# A lower bound for every wave function made of electron pairs in fixed orbitals: one C–N π bond and one C–S σ bond of the cation N#C[SH2+] with its N–C bond stretched to 1.35 Å

The cation CH₂NS⁺ (SMILES N#C[SH2+]), with its N–C bond stretched from 1.13 to 1.35 Å. Bond lengths in Å: C–S 1.76. We keep 4 electrons in 4 localized RHF/6-31G orbitals, and freeze the other 26. Filled in the mean field: 1 = σ(C–S), 2 = π(N–C). Empty: 3 = σ*(C–S), 4 = π*(N–C).

H = Σ h_pq E_pq + ½ Σ (pq|rs) (E_pq E_rs − δ_qr E_ps), where E_pq = a†_p↑ a_q↑ + a†_p↓ a_q↓. It is defined by these rounded integrals, in units of 5 millihartree, with h_pq = h_qp and (pq|rs) = (qp|rs) = (rs|pq). Any others are zero.
h11 = −482, h22 = −366, h33 = −315, h44 = −324, h12 = 1, h13 = −46, h14 = 1, h24 = 36
(11|11) = 123, (11|22) = 69, (11|33) = 108, (11|44) = 76, (22|22) = 97, (22|33) = 65, (22|44) = 100, (33|33) = 103, (33|44) = 72, (44|44) = 106
(12|12) = 4, (13|13) = 27, (14|14) = 6, (23|23) = 3, (24|24) = 34, (34|34) = 4
(11|13) = 13, (11|14) = −1, (11|23) = −1, (11|24) = −24, (11|34) = −1, (22|13) = 18, (22|14) = 1, (22|23) = 1, (22|24) = 6, (33|13) = 10, (33|14) = −1, (33|24) = −21, (33|34) = −1, (44|13) = 21, (44|23) = 1, (44|24) = 5, (44|34) = −1
(12|13) = −1, (12|14) = −5, (12|23) = 3, (12|24) = 1, (12|34) = −4, (13|24) = −9, (13|34) = −1, (14|23) = −3, (14|34) = 5, (23|24) = 1, (23|34) = −3

Proved bounds are rounded outwards, the gaps between them come from the printed numbers, and a number after “at most” is rounded up. Means, estimates and other approximate numbers below are rounded one at a time, so a list of them can miss its exact total in the last digit, and one that shows as zero may just be small.

Let E be the lowest energy of 4 electrons among states in which each of these orbitals is either empty or doubly occupied (seniority zero). They include perfect pairing, the antisymmetrized geminal power and pair coupled cluster in these orbitals, so a lower bound on E limits the expectation value of H in any of those wave functions.

## Pairs as hard-core bosons

Let b_p = a_p↓ a_p↑ and N_p = b_p†b_p, which is 0 or 1. The b of different orbitals commute, and b_p b_p† = 1 − N_p. On these states
H = Σ_p (2 h_pp + (pp|pp)) N_p + Σ_{p<q} (4 (pp|qq) − 2 K_pq) N_p N_q + Σ_{p<q} K_pq (b_p†b_q + b_q†b_p),
with K_pq = (pq|pq). Count departures from the mean-field state Φ by x_i = 1 − N_i for its filled orbitals and x_a = N_a for its empty ones. Then the first two sums are
D = −1208 + 573 x1 + 367 x2 + 105 x3 + 82 x4 + 268 x1x2 − 378 x1x3 − 292 x1x4 − 254 x2x3 − 332 x2x4 + 280 x3x4

## A trial state

Moving a pair from i to a raises D by some Δ. If that were the only excitation, it would have the amplitude −t, with t = K/(Δ/2 + √(Δ²/4 + K²)), and would lower the energy by K t. These are the main ones.

| i → a | K | Δ | t | K t |
| --- | --- | --- | --- | --- |
| 1 → 3 | 27 | 300 | 0.0893 | 2.41 |
| 1 → 4 | 6 | 363 | 0.017 | 0.10 |
| 2 → 3 | 3 | 218 | 0.014 | 0.04 |
| 2 → 4 | 34 | 117 | 0.2695 | 9.16 |

Tuning the amplitudes numerically for the lowest energy gives
ψ = exp(−0.09 b3†b1 − 0.01 b4†b1 − 0.01 b3†b2 − 0.27 b4†b2) Φ.
Summing exactly over its 6 configurations gives ⟨x⟩ ≈ (0.008, 0.068, 0.008, 0.068). D has the mean −1197.585 and the hops −22.048, both rounded up, so E ≤ −1219.63.

## A nearly linear bound on D

The squares will need a positive multiple of each x, so first get rid of most of D's products. They are large, but they are nearly those of the square of the total charge. With y_i = −x_i and y_a = x_a, the sum Σ y is zero, so we may subtract (Σ λ_p y_p)(Σ y). That takes λ_p + λ_q from the coefficient of each y_p y_q, and λ_p from that of x_p, as x² = x. If every y_p y_q had the same coefficient, taking each λ to be half of it would remove them all. In general we tune the λ numerically for the best final bound, together with the bounds on the products that remain. That tuning allows the square of any combination of the b, or of the b†, and not only the simpler squares in the next section. Tuning the λ, with general squares and nothing rounded, reaches a lower bound of about −1219.67 (computed, not proved). With
λ = (155, 113, 141, 139),
D = −1208 + 418 x1 + 254 x2 − 36 x3 − 57 x4 − 82 x1x3 + 2 x1x4 − 80 x2x4
Keep each positive product k_ia x_i x_a whose filled and empty orbitals are joined by a hop, and drop the other positive products. Bound each negative one by its own x, using x_p (1 − x_q) ≥ 0:
−82 x1x3 ≥ −32 x1 − 50 x3, −80 x2x4 ≥ −48 x2 − 32 x4
That leaves
D ≥ −1208 + 386 x1 + 206 x2 − 86 x3 − 89 x4 + 2 x1x4

## Squares that vanish to first order

To first order in its amplitudes, a state like ψ is annihilated by B_i = b_i† + Σ_a t_ia b_a† and by B_a = b_a + Σ_i t_ia b_i. Subtract Σ z_p B_p†B_p from H. Subtract the square of b_i†b_a + t_ia too, with the weight k_ia, which uses up a kept product and costs k_ia t_ia². That removes the hop between i and a exactly if t_ia = K_ia/(z_i + z_a + k_ia). The squares of the B also contain z_p x_p + r_p (1 − x_p), where r_p = Σ_q z_q t_pq², which we round up, and the r are what lowers the bound. A hop c between two filled or two empty orbitals becomes a square when |c| (x_p + x_q) is added, so that is taken from the x too. The z should be as large as all this allows. Subtracting μ Σ y trades the filled orbitals' coefficients against the empty ones'. The numerically tuned value μ = −147 leaves room for
z = (235.9, 60.2, 59.8, 59.7)
B1 = b1† + (27/295.7) b3† + (6/297.6) b4†
B2 = b2† + (3/120) b3† + (34/119.9) b4†
B3 = b3 + (27/295.7) b1 + (3/120) b2
B4 = b4 + (6/297.6) b1 + (34/119.9) b2

The squares' cross terms also change the hops between two filled or two empty orbitals, to c = K_pq − Σ_s z_s t_ps t_qs. The table below adds up their unrounded sizes for each orbital, and rounds up. The c are about
3.52 for 1–2, 3.14 for 3–4

| orbital | coefficient of x, with μ | z | r | sizes of its leftover hops | what is left |
| --- | --- | --- | --- | --- | --- |
| 1 | 239 | 235.9 | 0.523 | 3.53 | 0.093 |
| 2 | 59 | 60.2 | 4.838 | 3.53 | 0.108 |
| 3 | 61 | 59.8 | 2.005 | 3.14 | 0.065 |
| 4 | 58 | 59.7 | 4.937 | 3.14 | 0.097 |

No leftover is negative. The terms k t² add up to at most 0.001. Hence E ≥ −1208 − 0.523 − 4.838 − 2.005 − 4.937 − 0.001 = −1220.304.

The lower bound is at most 0.68 below the upper bound. Evaluating each nonnegative part in ψ shows where that slack lies.

| part | slack |
| --- | --- |
| the squares for the filled orbitals | 0.05 |
| the squares for the empty orbitals | 0.03 |
| the squares for the leftover hops | 0.55 |
| the squares of the b_i†b_a + t | 0.00 |
| the products that were dropped or bounded | 0.01 |
| the leftover terms in x, and rounding | 0.02 |
| rounding of the total and of the rows above | 0.02 |

## Putting the other hops to work

A hop K between two filled or two empty orbitals was paid for by the plain square of b_p + b_q or its adjoint, which doesn't vanish on ψ. Use the square of B_p + B_q instead. It pays for part of the main hops as well, and should win back up to about K Σ_s (t_ps + t_qs)².

| hop | K | estimated gain |
| --- | --- | --- |
| 1–2 | 4 | 0.42 |
| 3–4 | 4 | 0.43 |

Do this for 1–2 and 3–4. So subtract Σ Z_pq B_p†B_q, where the matrix Z has z on its diagonal and these K off it, and is positive definite. The amplitudes must now solve Σ_j Z_ij t_ja + Σ_b t_ib Z_ba + k_ia t_ia = K_ia, and r_p = Σ t_pq Z_qs t_sp. With μ = −147, take
z = (239, 63.1, 62.2, 62)
B1 = b1† + 0.0893 b3† + 0.015 b4†
B2 = b2† + 0.0124 b3† + 0.2709 b4†
B3 = b3 + 0.0893 b1 + 0.0124 b2
B4 = b4 + 0.015 b1 + 0.2709 b2

The squares' cross terms also change the hops between two filled or two empty orbitals, to c = K_pq − Z_pq − Σ t_ps Z_su t_uq. The table below adds up their unrounded sizes for each orbital, and rounds up. The c are about
−0.42 for 1–2, −0.63 for 3–4

| orbital | coefficient of x, with μ | z | r | sizes of its leftover hops | what is left |
| --- | --- | --- | --- | --- | --- |
| 1 | 239 | 239 | 0.521 | 0.42 | 0.101 |
| 2 | 59 | 63.1 | 4.587 | 0.42 | 0.067 |
| 3 | 61 | 62.2 | 1.925 | 0.63 | 0.095 |
| 4 | 58 | 62 | 4.717 | 0.63 | 0.087 |

No leftover is negative. Rounding the amplitudes leaves hops between filled and empty orbitals whose sizes add up to at most 0.028. The terms k t² add up to at most 0.001. Hence E ≥ −1208 − 0.521 − 4.587 − 1.925 − 4.717 − 0.028 − 0.001 = −1219.779.

The lower bound is at most 0.15 below the upper bound. Evaluating each nonnegative part in ψ shows where that slack lies.

| part | slack |
| --- | --- |
| the squares for the filled orbitals | 0.01 |
| the squares for the empty orbitals | 0.00 |
| the squares for the leftover hops | 0.07 |
| the squares of the b_i†b_a + t | 0.00 |
| the products that were dropped or bounded | 0.01 |
| the leftover terms in x, and rounding | 0.04 |
| rounding of the total and of the rows above | 0.02 |

## Testing a natural-orbital functional

Piris's functional PNOF7 prescribes the means of x_p x_q and b_p†b_q directly, without a wave function. Pair the orbitals as 1–3 and 2–4, and let φ_p = √(⟨x_p⟩(1 − ⟨x_p⟩)). The two orbitals of a pair are excited together, with ⟨b_i†b_a⟩ = −φ_i. Orbitals of different pairs are excited independently, and yet have ⟨b_p†b_q⟩ = −φ_p φ_q. With ⟨x⟩ = 0.011 and 0.073 for the pairs, which is near its minimum, and 0 for any other orbital, its energy is about −1220.40. That is below the bound, so no paired state has these means, and some part of the proof must be negative for them.

| part | value for PNOF7 |
| --- | --- |
| the squares for the filled orbitals | −0.44 |
| the squares for the empty orbitals | −0.37 |
| the squares for the leftover hops | 0.14 |
| the squares of the b_i†b_a + t | 0.00 |
| the products that were dropped or bounded | 0.00 |
| the leftover terms in x, and rounding | 0.04 |
| rounding of the total and of the rows above | 0.01 |

## Is the true ground state paired?

Now allow any state, and let E′ be the lowest energy of all. Diagonalizing numerically gives E′ ≈ −1220.423. That is below the lower bound on E, which suggests that the answer is no, but isn't a proof.

H is small enough to diagonalize numerically, so we use the ground state and its energy to choose a short trial state, allowing up to six configurations and 20 determinants in all. For an upper bound, mix these configurations, where |2200⟩ means a†_1↑ a†_1↓ a†_2↑ a†_2↓ acting on the vacuum, and so on:
φ1 = |2200⟩
φ2 = |2002⟩
φ3 = |0220⟩
φ4 = |↑↓↑↓⟩ − |↑↓↓↑⟩ − |↓↑↑↓⟩ + |↓↑↓↑⟩
φ5 = |0022⟩
The determinant |2200⟩ has the energy −2·482 − 2·366 + 123 + 97 + 4·69 − 2·4 = −1208. By the Slater–Condon rules, the lower triangle of ⟨φi|H + 1208|φj⟩ is
φ1: 0
φ2: 34, 117
φ3: 27, 0, 300
φ4: 24, 2, 2, 736
φ5: 0, 27, 34, 24, 419
Take ψ′ = 100 φ1 − 27 φ2 − 9 φ3 − 3 φ4 + 3 φ5. Then ⟨ψ′|H + 1208|ψ′⟩ = −132822 and ⟨ψ′|ψ′⟩ = 10855, so E′ ≤ −1208 − 132822/10855 ≤ −1220.23.

That is below the bound on E, so every paired wave function in these orbitals misses the true energy by at least 0.45.

## Result

So, rounding outwards, −1219.78 ≤ E ≤ −1219.63 is proved for this Hamiltonian. The window is 0.15 wide (about 0.75 millihartree), against the 11.63 by which the upper bound lies below the mean-field determinant. Diagonalizing in floating point gives E ≈ −1219.64, which isn't part of the proof.

# The same method for one C–N π bond and one C–S σ bond of the cation N#C[SH2+] with its N–C bond stretched to 1.90 Å

The cation CH₂NS⁺ (SMILES N#C[SH2+]), with its N–C bond stretched from 1.13 to 1.90 Å. Bond lengths in Å: C–S 1.76. We keep 4 electrons in 4 localized RHF/6-31G orbitals, and freeze the other 26. Filled in the mean field: 1 = σ(C–S), 2 = π(N–C). Empty: 3 = σ*(C–S), 4 = π*(N–C).

H = Σ h_pq E_pq + ½ Σ (pq|rs) (E_pq E_rs − δ_qr E_ps), where E_pq = a†_p↑ a_q↑ + a†_p↓ a_q↓. It is defined by these rounded integrals, in units of 5 millihartree, with h_pq = h_qp and (pq|rs) = (qp|rs) = (rs|pq). Any others are zero.
h11 = −471, h22 = −365, h33 = −325, h44 = −256, h12 = 5, h13 = −47, h24 = 47, h34 = 2
(11|11) = 113, (11|22) = 78, (11|33) = 103, (11|44) = 51, (22|22) = 96, (22|33) = 82, (22|44) = 71, (33|33) = 104, (33|44) = 51, (44|44) = 123
(12|12) = 4, (13|13) = 25, (14|14) = 1, (23|23) = 4, (24|24) = 20, (34|34) = 1
(11|13) = 7, (11|24) = −17, (22|12) = −1, (22|13) = 22, (22|24) = −15, (33|13) = 12, (33|24) = −19, (44|12) = −1, (44|13) = 11, (44|23) = 1, (44|24) = 22
(12|14) = −2, (12|23) = 4, (12|34) = −2, (13|24) = −7, (14|23) = −2, (14|34) = 1, (23|34) = −2

Let E be the lowest energy of 4 electrons among states in which each of these orbitals is either empty or doubly occupied (seniority zero).

## Pairs as hard-core bosons

On these states
H = Σ_p (2 h_pp + (pp|pp)) N_p + Σ_{p<q} (4 (pp|qq) − 2 K_pq) N_p N_q + Σ_{p<q} K_pq (b_p†b_q + b_q†b_p),
with K_pq = (pq|pq). Count departures from the mean-field state Φ by x_i = 1 − N_i for its filled orbitals and x_a = N_a for its empty ones. Then the first two sums are
D = −1159 + 525 x1 + 330 x2 + 136 x3 + 57 x4 + 304 x1x2 − 362 x1x3 − 202 x1x4 − 320 x2x3 − 244 x2x4 + 202 x3x4

## A trial state

| i → a | K | Δ | t | K t |
| --- | --- | --- | --- | --- |
| 1 → 3 | 25 | 299 | 0.083 | 2.08 |
| 1 → 4 | 1 | 380 | 0.003 | 0.00 |
| 2 → 3 | 4 | 146 | 0.027 | 0.11 |
| 2 → 4 | 20 | 143 | 0.137 | 2.74 |

Tuning the amplitudes numerically for the lowest energy gives
ψ = exp(−0.08 b3†b1 − 0.02 b3†b2 − 0.14 b4†b2) Φ.
Summing exactly over its 5 configurations gives ⟨x⟩ ≈ (0.006, 0.020, 0.007, 0.019). D has the mean −1154.29 and the hops −9.60, both rounded up, so E ≤ −1163.89.

## A nearly linear bound on D

With y_i = −x_i and y_a = x_a, the sum Σ y is zero, so we may subtract (Σ λ_p y_p)(Σ y). Tuning the λ, with general squares and nothing rounded, reaches a lower bound of about −1164.02 (computed, not proved). With
λ = (160, 160, 160, 42),
D = −1159 + 365 x1 + 170 x2 − 24 x3 + 15 x4 − 16 x1x2 − 42 x1x3 − 42 x2x4
Drop the positive products. Bound each negative one by its own x, using x_p (1 − x_q) ≥ 0:
−16 x1x2 ≥ −16 x1, −42 x1x3 ≥ −42 x1, −42 x2x4 ≥ −42 x4
That leaves
D ≥ −1159 + 307 x1 + 170 x2 − 24 x3 − 27 x4

## Squares that vanish to first order

Subtract Σ z_p B_p†B_p from H. That removes the hop between i and a exactly if t_ia = K_ia/(z_i + z_a). The numerically tuned value μ = −97 leaves room for
z = (206.7, 70.6, 74, 70.7)
B1 = b1† + (25/280.7) b3† + (1/277.4) b4†
B2 = b2† + (4/144.6) b3† + (20/141.3) b4†
B3 = b3 + (25/280.7) b1 + (4/144.6) b2
B4 = b4 + (1/277.4) b1 + (20/141.3) b2

The squares' cross terms also change the hops between two filled or two empty orbitals, to c = K_pq − Σ_s z_s t_ps t_qs. The table below adds up their unrounded sizes for each orbital, and rounds up. The c are about
3.78 for 1–2, 0.66 for 3–4

| orbital | coefficient of x, with μ | z | r | sizes of its leftover hops | what is left |
| --- | --- | --- | --- | --- | --- |
| 1 | 210 | 206.7 | 0.588 | 3.79 | 0.098 |
| 2 | 73 | 70.6 | 1.474 | 3.79 | 0.084 |
| 3 | 73 | 74 | 1.694 | 0.66 | 0.034 |
| 4 | 70 | 70.7 | 1.418 | 0.66 | 0.058 |

No leftover is negative. Hence E ≥ −1159 − 0.588 − 1.474 − 1.694 − 1.418 = −1164.174.

The lower bound is at most 0.29 below the upper bound.

| part | slack |
| --- | --- |
| the squares for the filled orbitals | 0.03 |
| the squares for the empty orbitals | 0.01 |
| the squares for the leftover hops | 0.13 |
| the products that were dropped or bounded | 0.10 |
| the leftover terms in x, and rounding | 0.01 |
| rounding of the total and of the rows above | 0.01 |

## Putting the other hops to work

A hop K between two filled or two empty orbitals was paid for by the plain square of b_p + b_q or its adjoint, which doesn't vanish on ψ. Use the square of B_p + B_q instead.

| hop | K | estimated gain |
| --- | --- | --- |
| 1–2 | 4 | 0.14 |
| 3–4 | 1 | 0.04 |

Do this for 1–2 and 3–4. So subtract Σ Z_pq B_p†B_q, where the matrix Z has z on its diagonal and these K off it, and is positive definite. The amplitudes must now solve Σ_j Z_ij t_ja + Σ_b t_ib Z_ba = K_ia, and r_p = Σ t_pq Z_qs t_sp. With μ = −99, take
z = (208.3, 72.2, 76.3, 73)
B1 = b1† + 0.0875 b3† + 0.0013 b4†
B2 = b2† + 0.0237 b3† + 0.1375 b4†
B3 = b3 + 0.0875 b1 + 0.0237 b2
B4 = b4 + 0.0013 b1 + 0.1375 b2

The squares' cross terms also change the hops between two filled or two empty orbitals, to c = K_pq − Z_pq − Σ t_ps Z_su t_uq. The table below adds up their unrounded sizes for each orbital, and rounds up. The c are about
−0.18 for 1–2, −0.31 for 3–4

| orbital | coefficient of x, with μ | z | r | sizes of its leftover hops | what is left |
| --- | --- | --- | --- | --- | --- |
| 1 | 208 | 208.3 | 0.585 | 0.19 | 0.095 |
| 2 | 71 | 72.2 | 1.43 | 0.19 | 0.04 |
| 3 | 75 | 76.3 | 1.652 | 0.31 | 0.042 |
| 4 | 72 | 73 | 1.367 | 0.31 | 0.057 |

No leftover is negative. Rounding the amplitudes leaves hops between filled and empty orbitals whose sizes add up to at most 0.018. Hence E ≥ −1159 − 0.585 − 1.43 − 1.652 − 1.367 − 0.018 = −1164.052.

The lower bound is at most 0.17 below the upper bound.

| part | slack |
| --- | --- |
| the squares for the filled orbitals | 0.02 |
| the squares for the empty orbitals | 0.01 |
| the squares for the leftover hops | 0.01 |
| the products that were dropped or bounded | 0.10 |
| the leftover terms in x, and rounding | 0.02 |
| rounding of the total and of the rows above | 0.01 |

## Testing a natural-orbital functional

Piris's functional PNOF7 prescribes the means of x_p x_q and b_p†b_q directly, without a wave function. Pair the orbitals as 1–3 and 2–4, and let φ_p = √(⟨x_p⟩(1 − ⟨x_p⟩)). With ⟨x⟩ = 0.008 and 0.02 for the pairs, which is near its minimum, and 0 for any other orbital, its energy is about −1164.05. That is very close to the proved bound, so we draw no conclusion from it.

## Is the true ground state paired?

Now allow any state, and let E′ be the lowest energy of all. Diagonalizing numerically gives E′ ≈ −1166.056. That is below the lower bound on E, which suggests that the answer is no, but isn't a proof.

H is small enough to diagonalize numerically, so we use the ground state and its energy to choose a short trial state, allowing up to six configurations and 20 determinants in all. For an upper bound, mix these configurations, where |2↑0↓⟩ means a†_1↑ a†_1↓ a†_2↑ a†_4↓ acting on the vacuum, and so on:
φ1 = |2200⟩
φ2 = |2002⟩
φ3 = |0220⟩
φ4 = |2↑0↓⟩ − |2↓0↑⟩
φ5 = |↑↑↓↓⟩ + |↑↓↑↓⟩ − 2|↑↓↓↑⟩ − 2|↓↑↑↓⟩ + |↓↑↓↑⟩ + |↓↓↑↑⟩
The determinant |2200⟩ has the energy −2·471 − 2·365 + 113 + 96 + 4·78 − 2·4 = −1159. By the Slater–Condon rules, the lower triangle of ⟨φi|H + 1159|φj⟩ is
φ1: 0
φ2: 20, 143
φ3: 25, 0, 299
φ4: 0, 74, 0, 106
φ5: 42, 30, 30, 66, 2376
Take ψ′ = 50 φ1 − 10 φ2 − 4 φ3 + 7 φ4 − φ5. Then ⟨ψ′|H + 1159|ψ′⟩ = −17990 and ⟨ψ′|ψ′⟩ = 2726, so E′ ≤ −1159 − 17990/2726 ≤ −1165.59.

That is below the bound on E, so every paired wave function in these orbitals misses the true energy by at least 1.53.

## Result

So, rounding outwards, −1164.06 ≤ E ≤ −1163.89 is proved for this Hamiltonian. The window is 0.17 wide (about 0.85 millihartree), against the 4.89 by which the upper bound lies below the mean-field determinant. Diagonalizing in floating point gives E ≈ −1163.90, which isn't part of the proof.

# The same method for one C–N π bond and one C–S σ bond of the cation N#C[SH2+] with its N–C bond stretched to 2.80 Å

The cation CH₂NS⁺ (SMILES N#C[SH2+]), with its N–C bond stretched from 1.13 to 2.80 Å. Bond lengths in Å: C–S 1.76. We keep 4 electrons in 4 localized RHF/6-31G orbitals, and freeze the other 26. Filled in the mean field: 1 = σ(C–S), 2 = π(N–C). Empty: 3 = σ*(C–S), 4 = π*(N–C).

H = Σ h_pq E_pq + ½ Σ (pq|rs) (E_pq E_rs − δ_qr E_ps), where E_pq = a†_p↑ a_q↑ + a†_p↓ a_q↓. It is defined by these rounded integrals, in units of 5 millihartree, with h_pq = h_qp and (pq|rs) = (qp|rs) = (rs|pq). Any others are zero.
h11 = −455, h22 = −314, h33 = −307, h44 = −255, h12 = −2, h13 = −36, h14 = −1, h23 = −4, h24 = 60, h34 = 5
(11|11) = 119, (11|22) = 68, (11|33) = 103, (11|44) = 46, (22|22) = 82, (22|33) = 73, (22|44) = 73, (33|33) = 103, (33|44) = 51, (44|44) = 99
(12|12) = 3, (13|13) = 25, (14|14) = 1, (23|23) = 3, (24|24) = 35, (34|34) = 2
(11|13) = 2, (11|14) = 1, (11|23) = 2, (11|24) = −25, (11|34) = −1, (22|12) = 1, (22|13) = 18, (22|14) = −1, (22|23) = 1, (22|24) = −13, (33|12) = 1, (33|13) = 14, (33|14) = 1, (33|23) = 1, (33|24) = −27, (44|13) = 11, (44|14) = −1, (44|24) = 21, (44|34) = 1
(12|13) = 1, (12|14) = −2, (12|23) = 3, (12|24) = −1, (12|34) = −2, (13|24) = −9, (14|23) = −2, (14|34) = 1, (23|24) = −1, (23|34) = −2

Let E be the lowest energy of 4 electrons among states in which each of these orbitals is either empty or doubly occupied (seniority zero).

## Pairs as hard-core bosons

On these states
H = Σ_p (2 h_pp + (pp|pp)) N_p + Σ_{p<q} (4 (pp|qq) − 2 K_pq) N_p N_q + Σ_{p<q} K_pq (b_p†b_q + b_q†b_p),
with K_pq = (pq|pq). Count departures from the mean-field state Φ by x_i = 1 − N_i for its filled orbitals and x_a = N_a for its empty ones. Then the first two sums are
D = −1071 + 525 x1 + 280 x2 + 137 x3 − 7 x4 + 266 x1x2 − 362 x1x3 − 182 x1x4 − 286 x2x3 − 222 x2x4 + 200 x3x4

## A trial state

| i → a | K | Δ | t | K t |
| --- | --- | --- | --- | --- |
| 1 → 3 | 25 | 300 | 0.0828 | 2.07 |
| 1 → 4 | 1 | 336 | 0.003 | 0.00 |
| 2 → 3 | 3 | 131 | 0.023 | 0.07 |
| 2 → 4 | 35 | 51 | 0.5087 | 17.80 |

Tuning the amplitudes numerically for the lowest energy gives
ψ = exp(−0.08 b3†b1 − 0.01 b3†b2 − 0.51 b4†b2) Φ.
Summing exactly over its 5 configurations gives ⟨x⟩ ≈ (0.006, 0.206, 0.006, 0.206). D has the mean −1058.55 and the hops −32.33, both rounded up, so E ≤ −1090.88.

## A nearly linear bound on D

With y_i = −x_i and y_a = x_a, the sum Σ y is zero, so we may subtract (Σ λ_p y_p)(Σ y). Tuning the λ, with general squares and nothing rounded, reaches a lower bound of about −1090.91 (computed, not proved). With
λ = (143, 125, 161, 39),
D = −1071 + 382 x1 + 155 x2 − 24 x3 − 46 x4 − 2 x1x2 − 58 x1x3 − 58 x2x4
Drop the positive products. Bound each negative one by its own x, using x_p (1 − x_q) ≥ 0:
−2 x1x2 ≥ −2 x1, −58 x1x3 ≥ −58 x1, −58 x2x4 ≥ −58 x4
That leaves
D ≥ −1071 + 322 x1 + 155 x2 − 24 x3 − 104 x4

## Squares that vanish to first order

Subtract Σ z_p B_p†B_p from H. That removes the hop between i and a exactly if t_ia = K_ia/(z_i + z_a). The numerically tuned value μ = −129 leaves room for
z = (191, 32.6, 104.8, 32.7)
B1 = b1† + (25/295.8) b3† + (1/223.7) b4†
B2 = b2† + (3/137.4) b3† + (35/65.3) b4†
B3 = b3 + (25/295.8) b1 + (3/137.4) b2
B4 = b4 + (1/223.7) b1 + (35/65.3) b2

The squares' cross terms also change the hops between two filled or two empty orbitals, to c = K_pq − Σ_s z_s t_ps t_qs. The table below adds up their unrounded sizes for each orbital, and rounds up. The c are about
2.73 for 1–2, 1.55 for 3–4

| orbital | coefficient of x, with μ | z | r | sizes of its leftover hops | what is left |
| --- | --- | --- | --- | --- | --- |
| 1 | 193 | 191 | 0.75 | 2.73 | 0.02 |
| 2 | 26 | 32.6 | 9.445 | 2.73 | 0.115 |
| 3 | 105 | 104.8 | 1.38 | 1.55 | 0.03 |
| 4 | 25 | 32.7 | 9.37 | 1.55 | 0.12 |

No leftover is negative. Hence E ≥ −1071 − 0.75 − 9.445 − 1.38 − 9.37 = −1091.945.

The lower bound is at most 1.07 below the upper bound.

| part | slack |
| --- | --- |
| the squares for the filled orbitals | 0.03 |
| the squares for the empty orbitals | 0.03 |
| the squares for the leftover hops | 0.93 |
| the products that were dropped or bounded | 0.01 |
| the leftover terms in x, and rounding | 0.05 |
| rounding of the total and of the rows above | 0.02 |

## Putting the other hops to work

A hop K between two filled or two empty orbitals was paid for by the plain square of b_p + b_q or its adjoint, which doesn't vanish on ψ. Use the square of B_p + B_q instead.

| hop | K | estimated gain |
| --- | --- | --- |
| 1–2 | 3 | 0.91 |
| 3–4 | 2 | 0.64 |

Do this for 1–2 and 3–4. So subtract Σ Z_pq B_p†B_q, where the matrix Z has z on its diagonal and these K off it, and is positive definite. The amplitudes must now solve Σ_j Z_ij t_ja + Σ_b t_ib Z_ba = K_ia, and r_p = Σ t_pq Z_qs t_sp. With μ = −130, take
z = (192.5, 33.9, 107, 34.5)
B1 = b1† + 0.0834 b3† − 0.0031 b4†
B2 = b2† + 0.0123 b3† + 0.5115 b4†
B3 = b3 + 0.0834 b1 + 0.0123 b2
B4 = b4 − 0.0031 b1 + 0.5115 b2

The squares' cross terms also change the hops between two filled or two empty orbitals, to c = K_pq − Z_pq − Σ t_ps Z_su t_uq. The table below adds up their unrounded sizes for each orbital, and rounds up. The c are about
−0.14 for 1–2, −0.29 for 3–4

| orbital | coefficient of x, with μ | z | r | sizes of its leftover hops | what is left |
| --- | --- | --- | --- | --- | --- |
| 1 | 192 | 192.5 | 0.744 | 0.15 | 0.094 |
| 2 | 25 | 33.9 | 9.068 | 0.15 | 0.018 |
| 3 | 106 | 107 | 1.351 | 0.3 | 0.051 |
| 4 | 26 | 34.5 | 8.862 | 0.3 | 0.062 |

No leftover is negative. Rounding the amplitudes leaves hops between filled and empty orbitals whose sizes add up to at most 0.02. Hence E ≥ −1071 − 0.744 − 9.068 − 1.351 − 8.862 − 0.02 = −1091.045.

The lower bound is at most 0.17 below the upper bound.

| part | slack |
| --- | --- |
| the squares for the filled orbitals | 0.01 |
| the squares for the empty orbitals | 0.00 |
| the squares for the leftover hops | 0.09 |
| the products that were dropped or bounded | 0.01 |
| the leftover terms in x, and rounding | 0.05 |
| rounding of the total and of the rows above | 0.01 |

## Testing a natural-orbital functional

Piris's functional PNOF7 prescribes the means of x_p x_q and b_p†b_q directly, without a wave function. Pair the orbitals as 1–3 and 2–4, and let φ_p = √(⟨x_p⟩(1 − ⟨x_p⟩)). With ⟨x⟩ = 0.009 and 0.21 for the pairs, which is near its minimum, and 0 for any other orbital, its energy is about −1091.52. That is below the bound, so no paired state has these means, and some part of the proof must be negative for them.

| part | value for PNOF7 |
| --- | --- |
| the squares for the filled orbitals | −0.34 |
| the squares for the empty orbitals | −0.32 |
| the squares for the leftover hops | 0.13 |
| the products that were dropped or bounded | 0.01 |
| the leftover terms in x, and rounding | 0.05 |
| rounding of the total and of the rows above | −0.01 |

## Is the true ground state paired?

Now allow any state, and let E′ be the lowest energy of all. Diagonalizing numerically gives E′ ≈ −1101.652. That is below the lower bound on E, which suggests that the answer is no, but isn't a proof.

H is small enough to diagonalize numerically, so we use the ground state and its energy to choose a short trial state, allowing up to six configurations and 20 determinants in all. For an upper bound, mix these configurations, where |2↑0↓⟩ means a†_1↑ a†_1↓ a†_2↑ a†_4↓ acting on the vacuum, and so on:
φ1 = |2200⟩
φ2 = |2002⟩
φ3 = |2↑0↓⟩ − |2↓0↑⟩
The determinant |2200⟩ has the energy −2·455 − 2·314 + 119 + 82 + 4·68 − 2·3 = −1071. By the Slater–Condon rules, the lower triangle of ⟨φi|H + 1071|φj⟩ is
φ1: 0
φ2: 35, 51
φ3: −2, 66, 86
Take ψ′ = 10 φ1 − 8 φ2 + 4 φ3. Then ⟨ψ′|H + 1071|ψ′⟩ = −5344 and ⟨ψ′|ψ′⟩ = 196, so E′ ≤ −1071 − 5344/196 ≤ −1098.26.

That is below the bound on E, so every paired wave function in these orbitals misses the true energy by at least 7.21.

## Result

So, rounding outwards, −1091.05 ≤ E ≤ −1090.88 is proved for this Hamiltonian. The window is 0.17 wide (about 0.85 millihartree), against the 19.88 by which the upper bound lies below the mean-field determinant. Diagonalizing in floating point gives E ≈ −1090.89, which isn't part of the proof.